Weighted cluster bounds for the infinite-U Hubbard model on a chain with four-rings and six sites per cell at n = 2/3

Spin-½ electrons move on an infinite one-dimensional lattice with sites A, B, C, D, E and F in each cell, and the operators c are projected so that no site is doubly occupied. Each cell's bonds, with the far end's cell offset in brackets, are of three types:
  α: A–B, A–E, B–C, C–E
  β: B–D, B–F, D–E, E–F
  γ: F–D(1)
Coordination numbers are 2 for A and C, 4 for B and E, and 3 for D and F.

  H = −Σ_bonds t T_ij,

with T_ij = Σ_σ (c†_iσ c_jσ + h.c.) and n_i = n_i↑ + n_i↓. Here t = 1. There are n = 2/3 electrons per site, or 4 per cell, and e is the ground-state energy per site. How well do clusters of 2 to 10 sites bound e from below?

Bounds are rounded outwards (lower ones down, upper ones up), and levels are rounded down unless marked “about”. Unless stated otherwise, gaps and percentages come from the printed numbers.

Single bonds. Sharing each site's terms equally among its bonds writes H − μ Σ n_i, with μ = 2.8, as a sum of two-site operators h.
  α, 4 per cell (1 = A, 2 = B): h = −T_12 − 1.4 n_1 − 0.7 n_2. With N = 0 to 2 electrons the lowest levels are 0, −1.05 − 0.05√449 ≥ −2.1095 and −2.1.
  β, 4 per cell (1 = B, 2 = D): h = −T_12 − 0.7 n_1 − (14/15) n_2. The levels are 0, −1.8235 and −49/30.
  γ, 1 per cell (1 = F, 2 = D): h = −T_12 − (14/15)(n_1 + n_2). The levels are 0, −29/15 and −28/15.
A cell has ⟨Σ n_i⟩ = 4, so e ≥ [4 × (−2.1095) + 4 × (−1.8235) − 1.9334 + 2.8 × 4]/6 ≥ −1.0776.

Upper bounds come from trial states. Uncorrelated sites, filled at random, have energy 0. A Fermi sea with one fixed spin direction on each site (a net spin of 0.33 per site) gives e ≤ −0.6026. Matrix-product states of bond dimension 16, 40 and 100 give e ≤ −0.6523, −0.6529 and −0.6565. A gap is the distance from a lower bound to −0.6565, relative to the energy 0.6565 gained over the uncorrelated sites.

Anderson's clusters. Averaging a ground state over the lattice's symmetries keeps its energy and gives equivalent terms equal means. The equivalent sites are A ~ C, B ~ E and D ~ F. So if a cluster operator h has the same total coefficient, for each type of term, as one cell of H − μ Σ n_i, then 6e − 4μ = ⟨h⟩, which is at least the lowest level λ of h over all sectors of particle number and Sᶻ. Each bound has its own best μ, and a cluster's means refer to a mixture of the lowest states of h with the right density. Several clusters (I, II, …) may share h, and then their λ add. In equal sharing, each of them counts once for every symmetric copy that it has per cell. The table gives the lower bound on e when each total is shared equally, and when the shares are optimized. Sites are named by position, so B1 is site B of cell 1.
row | sites | shape | bonds | largest sector | equal weights | optimized | gap | seconds
(a) | A0 B0 D0; B0 F0 D1 | path; path | 1α 1β; 1β 1γ | 6 | −1.0726 | −1.0299 | 57% | <0.1
(b) | B0 F0 D1; A0 B0 E0 | path; path | 1β 1γ; 2α | 6 | −1.1317 | −1.0045 | 53% | <0.1
(c) | A0 B0 F0 D1 | path | 1α 1β 1γ | 12 | −0.9768 | −0.9623 | 47% | <0.1
(d) | A0 B0 E0 F0 D1 | 4-ring, one dangling site | 2α 2β 1γ | 30 | −0.8706 | −0.8167 | 24% | <0.1
(e) | A0 B0 C0 E0 F0 D1 | three 4-rings, one dangling site | 4α 2β 1γ | 90 | −0.8006 | −0.7517 | 15% | <0.1
(f) | A0 B0 C0 D0 E0 F0 D1 | six 4-rings, one dangling site | 4α 4β 1γ | 210 | −0.6911 | −0.6811 | 3.7% | 0.2
(g) | F0 A1 B1 C1 D1 E1 F1 D2 | six 4-rings, two dangling sites | 4α 4β 2γ | 560 | −0.6963 | −0.6761 | 3.0% | 0.3
(h) | A0 B0 C0 D0 E0 F0 B1 D1 E1 | six 4-rings, three dangling sites | 4α 6β 1γ | 1680 | −0.7610 | −0.6786 | 3.4% | 1
(i) | B0 F0 A1 B1 C1 D1 E1 F1 D2 | six 4-rings, three dangling sites | 4α 5β 2γ | 1680 | −0.7300 | −0.6733 | 2.6% | 1
(j) | A0 B0 C0 E0 F0 A1 B1 C1 D1 E1 | six 4-rings | 8α 4β 1γ | 4200 | −0.7292 | −0.7292 | 11% | 1
(k) | B0 E0 F0 A1 B1 C1 D1 E1 F1 D2 | six 4-rings, four dangling sites | 4α 6β 2γ | 4200 | −0.7451 | −0.6718 | 2.3% | 4
With equal weights (g), (h), (i), (j) and (k) each lose to some smaller cluster. Optimized, (f) with 7 sites beats every equal-weight row. At equal size, optimized (k) beats (j) despite having fewer bonds.

Number the sites as listed, from 1. Row (a) has bonds α 12, β 23 in I and β 12, γ 23 in II. Its optimized weights, at μ = 1.04, round to
  h on I = −4 T_12 − 2.7 T_23 − 2.08 n_1 − 2.08 n_2 − 0.4 n_3.
  h on II = −1.3 T_12 − T_23 − 1.68 n_2.
With 0, 1, 2, … electrons the lowest levels are about 0.00, −6.70, −7.656, −4.56 on I; 0.00, −2.683, −2.683, −1.68 on II. The proved minima give e ≥ [−7.6562 − 2.6828 + 1.04 × 4]/6 ≥ −1.0299.

Row (d) has bonds α 12 13, β 24 34, γ 45. Its optimized weights, at μ = 1.42, round to
  h = −4(T_12 + T_13)/2 − 4(T_24 + T_34)/2 − T_45 − 2.84 n_1 − 2.84(n_2 + n_3)/2 − 2.72 n_4 − 0.12 n_5.
The levels are about 0.00, −6.21, −10.15, −10.581, −10.582, −8.52. The proved minimum gives e ≥ [−10.5822 + 1.42 × 4]/6 ≥ −0.8171. A separate certificate, not shown, has less rounded coefficients, and its own minimum over all particle numbers gives −0.8167.

Row (e) has bonds α 12 14 23 34, β 25 45, γ 56. Its optimized weights, at μ = 0.92, round to
  h = −4(T_12 + T_14 + T_23 + T_34)/4 − 4(T_25 + T_45)/2 − T_56 − 1.84(n_1 + n_3)/2 − 1.84(n_2 + n_4)/2 − 2 n_5 + 0.16 n_6.
The levels are about 0.00, −4.89, −7.56, −8.153, −8.192, −7.87, −5.52. The proved minimum gives e ≥ [−8.1920 + 0.92 × 4]/6 = −0.7520. A separate certificate with less rounded coefficients gives −0.7517.

Row (i) has bonds α 34 37 45 57, β 12 46 48 67 78, γ 26 89. In its certificate, at μ = 1.06, h is the sum over rows of the coefficient times the average of the operators.
operators | equal share | mean at equal shares (uncertified) | optimized coefficient, rounded
T_ij on β bonds, total −4:
  T_12 | 1/5 | 0.75 | −0.09
  T_46, T_67 | 2/5 | 0.41 | −2
  T_48, T_78 | 2/5 | 0.51 | −1.91
T_ij on γ bonds, total −1:
  T_26 | 1/2 | 0.54 | −0.56
  T_89 | 1/2 | 0.33 | −0.44
n_i on B and E, total −2.12:
  n_1 | 1/3 | 0.70 | 0
  n_4, n_7 | 2/3 | 0.48 | −2.12
n_i on D and F, total −2.12:
  n_2 | 1/4 | 0.52 | −0.27
  n_6 | 1/4 | 0.69 | −0.89
  n_8 | 1/4 | 0.63 | −0.78
  n_9 | 1/4 | 0.91 | −0.18
The terms that leave no choice add −4(T_34 + T_37 + T_45 + T_57)/4 − 2.12(n_3 + n_5)/2.
The levels are about 0.00, −3.82, −6.48, −7.34, −8.06, −8.275, −8.281, −8.282, −8.19, −6.36. The proved minimum gives e ≥ [−8.2824 + 1.06 × 4]/6 ≥ −0.6738. A separate certificate with less rounded coefficients gives −0.6733. Equal weights let ⟨n_9⟩ exceed ⟨n_2⟩ by 0.39, and the optimum brings both to about 0.65.

Reweighting (i) gains 0.0567, or 77% of its gap at equal weights. By the unrounded bounds of separate runs, reweighting only n_i gives 42% of that gain and only T_ij gives 17%.

The gap 0.0168 of (i) splits among the terms of H by the difference of their uncertified means:
term | coefficient per site | mean in the bound | in the best trial state | part of the gap
T_ij on α bonds | −2/3 | 0.4214 | 0.4237 | −0.0015
T_ij on β bonds | −2/3 | 0.4473 | 0.4303 | 0.0113
T_ij on γ bonds | −1/6 | 0.5648 | 0.5236 | 0.0069
These approximate parts add up to 0.0167.

Result: −0.6718 ≤ e ≤ −0.6565, a gap of 2.3%. The lower bound comes from row (k), by a separate certificate that is not shown. The best mean-field energy found, −0.6026, is too high by 0.0539 to 0.0692.